An off-centre donor in a parabolic well and a perpendicular magnetic field

The confinement has ω_z = 2, and B = 1 lies along z. In effective atomic units and without spin, H = ½(p + A)² + 2(z − 0.5)² − 1/r, with A = (−½y, ½x, 0). Enclose E, the lowest level with L_z = m = −1, in the 3D continuum.

Bounds, including intermediate ones, are rounded outwards (lower ones down, upper ones up), and each ε up to which W ≥ 0 is proved is rounded down. Gaps and percentages come from the printed numbers.

In this sector H = H₀ − 1/r with H₀ = ½p² + 0.125ρ² + 2z² − 2z, where ρ² = x² + y². Its transverse frequency is 0.5. Its spectrum in the sector starts at E₀ = 2·0.5 + 0.5·2 − 0.5 = 1.5.

Dropping the harmonic terms leaves the Coulomb level n = 2, so E ≥ −1/8 − 0.5. By the diamagnetic inequality, 0.305(p + A)² − 1/r ≥ −0.5/0.61. The rest of H is at least 0.8194, so E ≥ −0.0003. The tangent 0.125ρ² ≥ 0.433 − 0.375/ρ² turns |m| = 1 into 0.5 and n into 1.5, so dropping the well in z, E ≥ −0.2893. Giving 0.16p² to the attraction puts its level n = 2 at −0.125/0.32. Then H₀ − 0.16p² starts at 2·√0.68 − 0.5 ≥ 1.1492. Together, E ≥ 0.7585. From above, the trial function r e^(−λr) with nℓ = 2p has ⟨H⟩ = 0.5λ² − 0.5λ + 3.75/λ², and λ = 1.8 gives E ≤ 1.8775.

To prove E ≥ ε, show that H − ε has no negative eigenvalue. For a share t of the kinetic energy, write H − ε = [t(p² + λ²)/2 − 1/r] + W. The bracket is diagonal in the Sturmians, which are Coulomb functions with the common exponent λ and ⟨1/r⟩ = 1. Its entries are tλn − 1, with n = radial nodes + ℓ + 1, so only the first few are negative. If W ≥ 0, then W ≥ WP(PWP)⁻¹PW for any projector P (Aronszajn), and with P on a few Sturmians that leaves a finite matrix. For one function φ, with w = ⟨s, Wφ⟩ on each Sturmian s, the determinant changes sign, so that one negative eigenvalue is lifted, if ⟨φ, Wφ⟩ + Σw²/(tλn − 1) < 0. Sturmians left out of a table have w = 0.

Take t = 0.192, λ = 2.2 and ε = 0.833. Then H₀ − 0.096p² starts at 2·√0.808 − 0.5 ≥ 1.2977. That is at least ε + tλ²/2 = 1.29764, so W ≥ 0. For the single Sturmian φ with nℓ = 2p,
  Wφ = [3.5552/r − 3.253 + 0.125ρ² + 2z² − 2z]φ.
The table has each operator's element between s and φ at λ = 1. By scaling, w is their sum with the weights −3.253/2.2 ≈ −1.4786, 0.125/2.2³ ≈ 0.011739, 2/2.2³ ≈ 0.18783 and −2/2.2² ≈ −0.41322, plus 3.5552 for s = φ.
s (nℓ) | overlap | ρ² | z² | z | w | tλn − 1 | w²/(tλn − 1)
2p | 2 | 12 | 3 | 0 | 1.302 | −0.1552 | −10.92
3p | −1 | −18 | −9/2 | 0 | 0.4221 | 0.2672 | 0.6668
3d | 0 | 0 | 0 | 3 | −1.240 | 0.2672 | 5.754
4p | 0 | 18√10/5 | 9√10/10 | 0 | 0.6682 | 0.6896 | 0.6475
4d | 0 | 0 | 0 | −√6/2 | 0.5061 | 0.6896 | 0.3714
4f | 0 | −8√15/5 | 8√15/5 | 0 | 1.091 | 0.6896 | 1.726
5p | 0 | −6√5/5 | −3√5/10 | 0 | −0.1575 | 1.112 | 0.02231
5f | 0 | 2√30/5 | −2√30/5 | 0 | −0.3858 | 1.112 | 0.1339
The last column and ⟨φ, Wφ⟩ = 1.302 add up to −0.30 < 0. That lifts the bracket's only negative entry, so E ≥ 0.833.

Now P takes all Sturmians with n ≤ N. The upper bound is Rayleigh–Ritz's in the same shells, with its own λ, and both are checked in interval arithmetic.
N | functions | λ | t | lower | upper | gap/binding | seconds, given λ
2 | 1 | 2.3 | 0.18 | 0.83 | 1.88 | 1.7 | 0.01
3 | 3 | 1.9 | 0.22 | 0.869 | 1.20 | 0.55 | 0.01
4 | 6 | 2.2 | 0.178 | 0.882 | 1.10 | 0.36 | 0.01
6 | 15 | 2.5 | 0.1453 | 0.8946 | 0.933 | 0.064 | 0.02
8 | 28 | 2.5 | 0.1448 | 0.89677 | 0.9039 | 0.012 | 0.02
11 | 55 | 2.5 | 0.1447 | 0.89706 | 0.89757 | 8.5e-4 | 0.04
15 | 105 | 4 | 0.06684 | 0.897245 | 0.8972618 | 2.8e-5 | 0.1
21 | 210 | 5 | 0.04461 | 0.89725606 | 0.89725642 | 6.0e-7 | 0.3
The binding energy obeys 0.60274358 ≤ E₀ − E ≤ 0.60274394, and relative gaps use its lower end. The earlier lower bounds fall short of the best upper one by 253% (free atom), 149% (diamagnetic inequality), 197% (tangent), 23% (shared kinetic energy) and 11% (one-function projection).

Keeping only the lowest angular momenta, at N = 15 and the same λ, with t searched afresh:
max ℓ | its weight in ψ at N = 21 (uncertified) | lower | upper
1 | 0.7781 | 0.72 | 1.71
2 | 0.1462 | 0.869 | 1.11
3 | 0.0390 | 0.879 | 1.06
4 | 0.0303 | 0.8949 | 0.929
5 | 0.0015 | 0.8951 | 0.926

At N = 15 and λ = 4, a small t leaves more Sturmians with tλn < 1, and a large t makes W ≥ 0 fail sooner:
t | 1/(tλ) | W ≥ 0 is proved up to ε = | lower
0.007 | 35.7 | 1.4369 | none found
0.02 | 12.5 | 1.3198 | 0.8960
0.04 | 6.25 | 1.1395 | 0.89705
0.06684 | 3.74 | 0.89728 | 0.897245
0.13 | 1.92 | 0.3254 | 0.325

The best Ritz function's moments (uncertified), with the first trial's in brackets, are ⟨1/r⟩ ≈ 0.648 (0.900), ⟨ρ²⟩ ≈ 3.09 (1.85), ⟨z²⟩ ≈ 0.463 (0.463) and ⟨z⟩ ≈ 0.468 (0).

Other levels, bounded the same way:
sector | level | lower | upper | level − E ≥ | ≤
m = 0 | 1 | 0.42552 | 0.42553 | −0.47174 | −0.47172
m = −2 | 1 | 1.04081 | 1.04082 | 0.14355 | 0.14357
m = −3 | 1 | 1.11514 | 1.11515 | 0.21788 | 0.21790

Varying the offset, which leaves E₀ the same:
offset | binding at least | at most
0.05 | 0.63739 | 0.63742
0.3 | 0.62449 | 0.62450
0.5 | 0.60274 | 0.60275
0.65 | 0.58163 | 0.58165